Bounds on the charge gap of indolizine in the Hubbard model

The molecule is C₈H₇N, with the SMILES c1ccn2cccc2c1. Its nine heavy atoms, numbered in that order, have one π orbital each, and the 10 bonds are 1–2–…–9, 1–9 and 4–8. The Hamiltonian is H = −t Σ hᵢⱼ + Σ εᵢnᵢ + U Σ nᵢ↑nᵢ↓, where hᵢⱼ = Σσ (c†ᵢσ cⱼσ + h.c.) hops along a bond. Here t = 1 and U = 4, so energies are in units of t. The site energy εᵢ is −3.5 on nitrogen 4, and 0 elsewhere.

E(N) is the lowest energy of this finite lattice model with N π electrons and any spin. We bound Δ = E(11) + E(9) − 2E(10), the model's ionization energy less its electron affinity.

Bounds are rounded outwards (lower ones down, upper ones up). Differences and percentages come from the printed numbers.

The Hückel levels are −4.2716, −1.6872, −1.5167, −0.9510, −0.3292, 0.6735, 1.0606, 1.5817 and 1.9399, so 10 free electrons close a shell below a gap of 1.0027. Atom by atom, the frontier orbitals are (0.36, −0.20, −0.43, 0.06, 0.50, 0.10, −0.46, −0.26, 0.32) at −0.3292 and (0.46, 0.13, −0.55, 0.24, −0.28, −0.05, 0.32, −0.16, −0.44) at 0.6735.

energy | N = 9 | N = 10 | N = 11 | second difference
free electrons | −17.1822 | −17.5114 | −16.8379 | 1.0027
least interaction energy | 0 | 4 | 8 | 0
best determinant found (upper bounds) | −8.637 | −7.158 | −3.883 | 1.796
Lanczos vector (upper bounds) | −9.832 | −8.235 | −5.035 | 1.603

The Lanczos vectors have spins 1/2, 0 and 1/2. To prove Δ > 0, lower bounds on E(9) and E(11) must add up to more than 2×(−8.235) = −16.470. For each N we minimize ⟨H⟩ over moments for which ⟨A†B⟩ is a positive semidefinite matrix and ⟨A†(Σnᵢ − N)⟩ = 0, and verify the dual solution in interval arithmetic. For N = 9 and 11 every multiplet has a member with total Sᶻ = ½, so that is fixed too. Rung 0 draws A and B from 1, cᵢσ, nᵢ, nᵢ↑nᵢ↓, cᵢ↑cᵢ↓ and the spins Sᵢ, and each later rung adds a family, all together with adjoints, spin-rotated images and i ↔ j.

rung | added | most moments | seconds | E(9) ≥ | E(10) ≥ | E(11) ≥ | Δ ≥ | Δ ≤
0 | – | 495 | 0.6 | −15.338 | −13.505 | −8.838 | −7.706 | 12.143
1 | nᵢ↓cᵢ↑ on the 9 atoms | 711 | 0.7 | −10.720 | −8.968 | −5.945 | −0.195 | 3.069
2 | Sᶻᵢcⱼ↑ + S⁻ᵢcⱼ↓ on the 10 bonds | 1644 | 6.6 | −10.254 | −8.565 | −5.438 | 0.778 | 2.263
3 | Sᶻᵢcₖ↑ + S⁻ᵢcₖ↓ on the 13 pairs i, k two bonds apart | 3859 | 63 | −10.113 | −8.428 | −5.337 | 1.020 | 1.989

Rung 2 is the first to prove Δ > 0. By the last, 10 electrons are favoured over both 9 and 11 for every chemical potential between −8.235 + 10.113 = 1.878 and −5.337 + 8.235 = 2.898. From rung 3 on, the interaction provably widens the free gap of 1.0027. The last brackets on the three energies are 0.281, 0.193 and 0.302 wide, which makes that on Δ 0.969 wide, or 60% of the trial states' |Δ|.

Rung 2 gives these bounds when it is told less about the sector.

rung 2 with | E(9) ≥ | E(10) ≥ | E(11) ≥ | Δ ≥ | Δ ≤
no condition on Sᶻ | −10.323 | −8.565 | −5.489 | 0.658 | 2.263
only ⟨Σnᵢ⟩ = N | −10.323 | −8.565 | −5.489 | 0.658 | 2.263

These are some of the last rung's uncertified moments, with the trial states' in brackets.

moment | N = 9 | N = 10 | N = 11
⟨n₁⟩ | 0.936 (0.930) | 1.023 (1.015) | 1.169 (1.189)
⟨n₂⟩ | 0.952 (0.959) | 1.026 (1.023) | 1.141 (1.128)
⟨n₃⟩ | 0.902 (0.895) | 1.022 (1.016) | 1.134 (1.133)
⟨n₄⟩ | 1.521 (1.526) | 1.721 (1.744) | 1.791 (1.796)
⟨n₅⟩ | 0.922 (0.924) | 1.046 (1.046) | 1.136 (1.111)
⟨n₆⟩ | 0.973 (0.989) | 1.049 (1.050) | 1.134 (1.107)
⟨n₇⟩ | 0.949 (0.951) | 1.056 (1.056) | 1.173 (1.183)
Σ⟨nᵢ↑nᵢ↓⟩ | 1.204 (1.273) | 1.738 (1.780) | 2.475 (2.558)